Moment hierarchy for a compass-type model on the dice lattice, K = (−1, −1, −1)

Spins 1/2 with Pauli matrices σ = (X, Y, Z) sit on the infinite dice lattice (the dual of the tiling 3.6.3.6). Its 2D cell has three sites (A, B1, B2), and B1(1,0) is B1 shifted by (1,0) cells. Each cell's six bonds form three symmetry classes:
class 1, K₁ = −1: x-bonds A–B1, A–B2 (making three-site paths)
class 2, K₂ = −1: x-bonds A–B1(1,0), A–B2(0,−1) (making three-site paths)
class 3, K₃ = −1: y-bonds A–B1(0,1), A–B2(−1,0) (making three-site paths)
H = Σ K σᵞᵢσᵞⱼ counts each bond once. Here γ is the bond's own axis. Bound the ground-state energy per site, e.

Bounds and proved ranges are rounded outwards (lower ends down, upper ends up). Gaps and percentages come from the printed numbers.

Let k₁, k₂, k₃ be the means of ⟨σᵞσᵞ⟩ over each class. Then e = −(2/3)k₁ − (2/3)k₂ − (2/3)k₃. Squares give a first bound. Products are symmetrized, so that anticommuting strings cancel, and a string outside H is bounded by ±1.
Call A site 0 and B1, B2, B1(1,0), B2(0,−1), B1(0,1), B2(−1,0) sites 1 to 6, with T₁ = X₀X₁+X₀X₂, T₂ = X₀X₃+X₀X₄ and T₃ = Y₀Y₅+Y₀Y₆. For V = −4.5 + T₁ + T₂ + T₃,
  0 ≤ V² = 20.25 − 9T₁ − 9T₂ − 9T₃ + T₁² + 2T₁T₂ + 2T₁T₃ + T₂² + 2T₂T₃ + T₃².
On average T₁ = 2k₁, T₂ = 2k₂, T₃ = 2k₃, T₁² ≤ 4, T₁T₂ ≤ 4, T₁T₃ = 0, T₂² ≤ 4, T₂T₃ = 0 and T₃² ≤ 4, so −18k₁ − 18k₂ − 18k₃ ≥ −40.25.
Multiplying by 1/27 gives e ≥ −1.4908.

Any state bounds e from above. These repeat a unit along the given cell vectors, perhaps with commuting or disjoint gates on top, so that interval arithmetic can evaluate them on the infinite lattice.
optimized unit | repeated by | e ≤
three unentangled spins | (1,0) (0,1) | −1.3333
three spins with 6 commuting gates exp(−iθSᶻSᶻ), one a bond, in local axes | (1,0) (0,1) | −1.3892
one 15-site cluster | (2,−3) (1,1) | −1.3784
one 15-site cluster joined by three 4-site and one 3-site gate | (2,−3) (1,1) | −1.3898

The matrix ⟨P†Q⟩ over any list of operators is positive semidefinite in every state. A ground state averaged over symmetries keeps its energy, so entries can be equated under translations and 2 point operations, and many vanish or coincide by spin symmetries and time reversal. Optimizing over the remaining entries, or moments, is a semidefinite program, whose dual certificate is verified in interval arithmetic. Lists are centred on A and B1, with 1 included, and reach is the sum of an operator's sites' distances from the centre, in bonds. For example, with A, B1, B1(1,0), B1(0,1) as sites 0 to 3, the matrix's real part includes
P \ Q | X₀ | X₁ | X₂ | iZ₀Y₃
X₀ | 1 | k₁ | k₂ | k₃
X₁ | k₁ | 1 | ⟨X₁X₂⟩ | 0
X₂ | k₂ | ⟨X₁X₂⟩ | 1 | 0
iZ₀Y₃ | k₃ | 0 | 0 | 1

rung | operators added (how many at each centre) | moments | e ≥ | relative gap to −1.3898 | uncertified k₁, k₂, k₃ | seconds
1 | X, Y, Z to reach 1 (21+12); H's own bond strings to reach 1 (6+3) | 16 | −1.4908 | 7.3% | 0.89, 0.89, 0.45 | <0.1
2 | X, Y, Z to reach 3 (93+75); H's own bond strings to reach 3 (18+18) | 149 | −1.4908 | 7.3% | 0.89, 0.89, 0.45 | <0.1
3 | other Pauli strings on bonds to reach 5 (336+312) | 490 | −1.3943 | 0.32% | 0.95, 0.95, 0.19 | 0.2
4 | products of spins two steps apart to reach 2 (189+135) | 1261 | −1.3925 | 0.19% | 0.95, 0.95, 0.19 | 0.8
5 | three-spin products to reach 2 (405+81) | 1396 | −1.3901 | 0.022% | 0.96, 0.96, 0.17 | 2
6 | three-spin products to reach 5 (1053+1377) | 6881 | −1.3900 | 0.014% | 0.96, 0.96, 0.17 | 79
Three-spin products live on connected triples.

Starting from rung 5's −1.3901, each group of operators is either dropped or extended by one shell, and the extensions' gains were used to choose rung 6:
operators | e ≥ if dropped | next reach (how many) | moments | e ≥ if extended
X, Y, Z | −1.3902 | 4 (129+147) | 1857 | −1.3901
H's own bond strings | −1.3902 | 5 (42+39) | 1869 | −1.3901
other Pauli strings on bonds | −1.3911 | 7 (576+576) | 1894 | −1.3901
products of spins two steps apart | −1.3902 | 4 (621+540) | 2818 | −1.3901
three-spin products | −1.3925 | 3 (729+486) | 1693 | −1.3901

Rung 6 raises the −1.4908 worked out above to −1.3900, with a separate certificate that isn't printed. So −1.3900 ≤ e ≤ −1.3898. Diagonalizing 12 sites with periods (2,−2) (1,1) gives an uncertified −1.3901, which the lower bound rules out for the infinite lattice. Minimizing and maximizing a mean under rung 5 and e ≤ −1.3898 bounds it too.
symmetry-averaged mean | rung 6, uncertified | best trial state | proved range
k₁ | 0.956 | 0.956 | 0.948 to 0.962
k₂ | 0.956 | 0.956 | 0.948 to 0.962
k₃ | 0.174 | 0.173 | 0.161 to 0.188

At other values of K₂, rung 5 and a state with commuting gates, its repeating unit and angles chosen afresh for each row, give these bounds, beside the rung's uncertified means:
K₂ | e ≥ | e ≤ | relative gap | k₁ | k₂ | k₃
−1.75 | −1.8742 | −1.8738 | 0.021% | 0.98 | 0.98 | 0.12
−1.5 | −1.7118 | −1.7113 | 0.029% | 0.97 | 0.97 | 0.14
−1.25 | −1.5503 | −1.5496 | 0.045% | 0.97 | 0.97 | 0.15
−0.75 | −1.2321 | −1.2307 | 0.11% | 0.94 | 0.94 | 0.20
−0.5 | −1.0776 | −1.0750 | 0.24% | 0.91 | 0.91 | 0.25
0 | −0.8413 | −0.7813 | 7.7% | 0.63 | 0.00 | 0.63